Closed-walk bounds for the Kitaev model on a modulated honeycomb lattice, K = (3, 2, 2, 1)

Spins 1/2, with their three Pauli matrices Γ, sit on an infinite honeycomb lattice with a periodic pattern of couplings. Its 2D cell has four sites (A, B, C, D), and B(1,0) is B shifted by (1,0) cells. Each cell's six bonds form four symmetry classes:
class 1, K₁ = 3: A–B, A–B(1,0) (making chains)
class 2, K₂ = 2: A–C (making dimers)
class 3, K₃ = 2: C–D, C–D(1,0) (making chains)
class 4, K₄ = 1: B–D(0,1) (making dimers)
A site uses a different Γ for each of its bonds in H = Σ K ΓᵢΓⱼ. Bound the ground-state energy per site, e, without assuming a flux sector.

Bounds are rounded outwards (lower ones down, upper ones up), and any percentage after “over” down. Gaps come from the printed bounds.

Kitaev's mapping turns H into free Majorana fermions with conserved bond signs uᵢⱼ = −uⱼᵢ = ±1. For the best signs, e = −⟨|ε|⟩/2, averaged over the eigenvalues ε of Mᵢⱼ = iKuᵢⱼ. Row sums show |ε| ≤ 8. The moments μₙ = ⟨εⁿ⟩ count closed walks, and odd loops cancel against their reverses. Let w₁, w₂, w₃, w₄, w₅, w₆ be the mean product of iu around these loops, from −1 (π flux) to 1:
w₁: A–C–D(1,0)–C(1,0)–A(1,0)–B(1,0), one hexagon a cell
w₂: A–B–D(0,1)–C(0,1)–D(1,1)–B(1,0), one hexagon a cell
w₃: A–C–D(1,0)–C(1,0)–D(2,0)–C(2,0)–A(2,0)–B(2,0)–A(1,0)–B(1,0), one decagon a cell
w₄: A–B–D(0,1)–C(0,1)–A(0,1)–B(1,1)–A(1,1)–C(1,1)–D(1,1)–B(1,0), two decagons a cell
w₅: A–B–D(0,1)–C(0,1)–D(1,1)–C(1,1)–D(2,1)–B(2,0)–A(1,0)–B(1,0), one decagon a cell
w₆: A–B–D(0,1)–C(0,1)–D(1,1)–B(1,0)–A(1,0)–C(1,0)–D(1,0)–C, two decagons a cell
With ΣK² = 22 at A, 19 at B, 12 at C and 9 at D,
  μ₂ = 31/2
  μ₄ = 859/2
  μ₆ = 28453/2 + 432w₁ + 108w₂
  μ₈ = 1022595/2 + 35712w₁ + 8928w₂
  μ₁₀ = 38394681/2 + 2090880w₁ + 536760w₂ + 25920w₃ + 12960w₄ + 6480w₅ + 5760w₆

Cauchy–Schwarz gives e ≥ −√μ₂/2 ≥ −1.9686. An even polynomial that touches t = |ε| from above at 3 and 6 uses more:
  32076 + 6075t² − 108t⁴ + t⁶ − 26244t = (t − 3)²(t − 6)²(99 + 18t + t²) ≥ 0.
Averaging gives 26244⟨|ε|⟩ ≤ 94079 + 432w₁ + 108w₂, which is at most 94619, at w₁ = 1 and w₂ = 1. So e ≥ −94619/52488 > −1.8027.

For a trial sector, take u = 1 along each bond as listed, but −1 on A–B(1,0) and C–D(1,0), repeated in every cell. Then w₁ = 1, w₂ = 1, w₃ = 1, w₄ = 1, w₅ = 1 and w₆ = 1, and this sector has μ₄ = 859/2 and μ₆ = 29533/2. Hölder's inequality gives e ≤ −√(μ₂³/μ₄)/2 ≤ −1.4722, and polynomials under |ε| of degree 8, 12, 16 and 60 give −1.6655, −1.7076, −1.7261 and −1.7511. An uncertified band sum is −1.7520.

Any even polynomial above |ε| on [0, 8] bounds e from below once every loop is given its worst flux. A linear program picks one of each degree, and Sturm's theorem checks it. The last two columns describe the uncertified optimum, and like the gap they use the loop relations.
degree | loop types | e ≥ | with loop relations | relative gap to −1.7511 | touches at t | w₁, w₂, w₃, w₄
2 | 0 | −1.9686 | −1.9686 | 12% | 3.9 | –
4 | 0 | −1.8739 | −1.8739 | 7.0% | 3.4, 8.0 | –
6 | 2 | −1.7976 | −1.7976 | 2.7% | 2.5, 6.0 | 1, 1
8 | 2 | −1.7882 | −1.7882 | 2.1% | 2.4, 5.8, 8.0 | 1, 1
10 | 6 | −1.7709 | −1.7709 | 1.1% | 1.9, 4.3, 6.4 | 1, 1, 1, 1
12 | 10 | −1.7678 | −1.7674 | 0.93% | 1.8, 4.1, 6.3, 8.0 | 1, 1, 1, 1
14 | 28 | −1.7622 | −1.7608 | 0.55% | 1.5, 3.5, 5.5, 6.6 | 1, 1, 1, 1
16 | 52 | −1.7616 | −1.7596 | 0.49% | 1.4, 3.4, 5.4, 6.5, 8.0 | 1, 1, 1, 1
18 | 154 | −1.7610 | −1.7569 | 0.33% | 1.2, 3.0, 4.6, 6.0, 6.6 | 1, 1, 1, 1
The 12684 loop relations at degree 18 are among the linear inequalities that follow when two loops' signs fix that of a third.

The best lower bound is the table's entry for degree 18 with loop relations, from a separate polynomial that isn't printed. So −1.7569 ≤ e ≤ −1.7511. At degree 18 with the loop relations, w₁ ≤ 0.68 would force e ≥ −1.7508, so over 84% of those hexagons have zero flux; and w₂ ≤ 0.29 would force e ≥ −1.7509, so over 64% of those hexagons have zero flux; and w₃ ≤ 0.53 would force e ≥ −1.7510, so over 76% of those decagons have zero flux. Only w₁, w₂ and w₃ were tested in this way.